Local-energy lower bounds in the Pᵉ sector of charges −2, −1, +3 with masses 2, 1, 6

Particles 1, 2 and 3 have charges −2, −1, +3 and masses 2, 1, 6, and move in continuous space. With ħ = 1,
H = p₁²/4 + p₂²/2 + p₃²/12 − 6/r₁ − 3/r₂ + 2/r₁₂,
where r₁ and r₂ are measured from particle 3 and p₃ = −p₁ − p₂.
The Pᵉ sector has L = 1 and even parity. It has no s orbitals, so its continuum starts at E∞ = −6.75, the 2p energy of the pair (1, 3), whose reduced mass is 1.5. Bound the bottom E₁ of its spectrum from below without knowing any higher level, with gaps relative to the binding energy B = E∞ − E₁.

Bounds and the final range are rounded outwards (lower ends down, upper ends up). Gaps come from the printed numbers.

Barta's inequality. Every function of the sector with L_z = 1 is A times a function of r₁, r₂, r₁₂, with wⱼ = xⱼ + iyⱼ and A = w₁z₂ − z₁w₂. Take φ = N exp(−S) with N = A, which needn't be normalizable. Writing ψ = φf gives ⟨H⟩ = ∫ |φ|² Σᵢ|∇ᵢf|²/(2mᵢ) + ⟨Hφ/φ⟩, so E₁ is at least the infimum of the local energy Hφ/φ = V + Σᵢ(ΔᵢS − |∇ᵢS|² + 2∇ᵢS·∇ᵢN/N)/(2mᵢ), as the kinetic energy annihilates N. The poles of the potential V cancel if S's slope in each distance is exactly that pair's reduced mass times its attraction, divided by 1 plus the order of N's zero where that pair meets, here 1.5 × 6/2, (6/7) × 3/2 and −(2/3) × 2/2. That gives S₀ = 4.5r₁ + (9/7)r₂ − (2/3)r₁₂ and, with θᵢ the angle at particle i,
Hφ/φ = −169/21 + 1.5 cos θ₁ + (6/7) cos θ₂ − (27/28) cos θ₃.
This is least on a straight line, since a stationary triangle would need all three cosines' coefficients to share a strict sign. With particle 1, 2 or 3 in the middle it is −811/84, −703/84 or −397/84, so E₁ ≥ −811/84. Dropping the repulsion and p₃² gives −10.125, which is worse. From above, 140 Hylleraas terms give E₁ ≤ −6.864253, which sets the scale B ≈ 0.1143.

Cubic corrections. Take S = S₀ + P/(ℓ² + r₁² + r₂²) with ℓ = 0.6, where the cubic P leaves those slopes unchanged wherever two particles meet. Hφ/φ is concave in P, so the best P solves a convex problem. Its terms were dropped one at a time, always the one least missed on a sample of triangles. The table admits them in the reverse order, and gives the best bound so far:
term added | E₁ ≥ | gap/B
r₂(r₁² − r₁₂²) | −811/84 | 24
r₂² | −9.2 | 20
r₁³ | −8.75 | 16
[r₁r₂(r₁ + r₂ − r₁₂) + r₁₂(r₁² + r₂²)/2] | −7.583 | 6.3
r₂³ | −7.527 | 5.8
r₁(r₂² − r₁₂²) | −7.374 | 4.5
r₁₂³ | −7.151 | 2.5
r₁² | −6.979 | 1.0
r₁₂(r₁² − r₂²) | −6.978 | 1.0
r₁₂² | −6.977 | 0.99
With all the terms, ℓ = 1 gives −6.982, ℓ = 3 gives −7.25 and ℓ = 7 gives −7.838.

Certificates. Clearing denominators turns Hφ/φ − E into a polynomial of degree 11, and its Bernstein coefficients are checked to be nonnegative on boxes of size and shape that cover all triangles, however large. With P's coefficients rounded, which can cost a little,
P = 0.24r₂² − 0.59r₁³ − 0.6r₂(r₁² − r₁₂²) proves E₁ ≥ −8.75;
P = 0.18r₂² − 0.98r₁³ − 0.42r₂(r₁² − r₁₂²) + 0.24[r₁r₂(r₁ + r₂ − r₁₂) + r₁₂(r₁² + r₂²)/2] proves E₁ ≥ −7.604;
P = 1.472r₁² + 1.112r₂² − 0.9644r₁³ − 0.587r₂³ − 0.1988r₁₂³ − 0.2425r₁(r₂² − r₁₂²) − 0.6191r₂(r₁² − r₁₂²) + 0.3669[r₁r₂(r₁ + r₂ − r₁₂) + r₁₂(r₁² + r₂²)/2] proves E₁ ≥ −6.983. On a few triangles, the local energy of S₀ compares as follows with that for the last P, whose three parts use the unrounded slopes:
r₁, r₂, r₁₂ | Hφ/φ for S₀ | S's three slopes | V | terms linear in S | quadratic term | Hφ/φ
0.2, 0.4, 0.4 | −7.16 | 5.03, 2.03, −0.401 | −32.500 | 42.303 | −10.437 | −0.634
0.2, 0.4, 0.6 | −4.73 | 5.05, 2.20, −0.402 | −34.1667 | 44.7530 | −7.7095 | 2.8768
0.2, 1, 0.8 | −9.65 | 4.59, 1.06, −0.0925 | −30.50 | 32.45 | −8.62 | −6.67
0.2, 1, 1.2 | −4.73 | 4.58, 1.16, −0.0518 | −31.333 | 32.498 | −6.705 | −5.540
0.4, 0.2, 0.2 | −8.37 | 5.21, 1.66, −0.538 | −20.00 | 28.39 | −11.79 | −3.40
0.6, 0.8, 1 | −6.46 | 4.29, 1.29, −0.157 | −11.750 | 11.922 | −6.757 | −6.585
1, 0.4, 0.8 | −7.55 | 3.91, 1.44, −0.358 | −11.000 | 11.825 | −6.534 | −5.709
1.2, 1.6, 2 | −6.46 | 3.82, 1.01, −0.0313 | −5.88 | 5.20 | −5.39 | −6.07

What holds the cubic bound down at ℓ = 0.6. The dual optimum (uncertified) is a distribution over the triangles where Hφ/φ is least. Each row merges nearby triangles and shows the heaviest:
weight | r₁, r₂, r₁₂
50% | infinitely large, as ≈ 0 : 1.00 : 1.00 (flat)
41% | 0.49, 1.48, 1.63
4% | 0.521, 0.798, 0.277 (flat)
3% | infinitely large, as 1.00 : 1.00 : ≈ 0 (flat)
2% | ≈ 0, 2.84, 2.84 (flat)
< 1% | all others

Higher degrees. Take S = S₀ + P/(ℓ² + r₁² + r₂²)ⁿ, with P of degree 2n + 1 and ℓ from a coarse scan:
n | coefficients | ℓ | E₁ ≥ | gap/B | seconds
1 | 10 | 0.6 | −6.977 | 0.99 | 2
2 | 40 | 0.6 | −6.86825 | 0.035 | 10
3 | 98 | 0.8 | −6.864705 | 0.0040 | 80
So −6.864705 ≤ E₁ ≤ −6.864253. The binding energy lies between 0.114253 and 0.114705.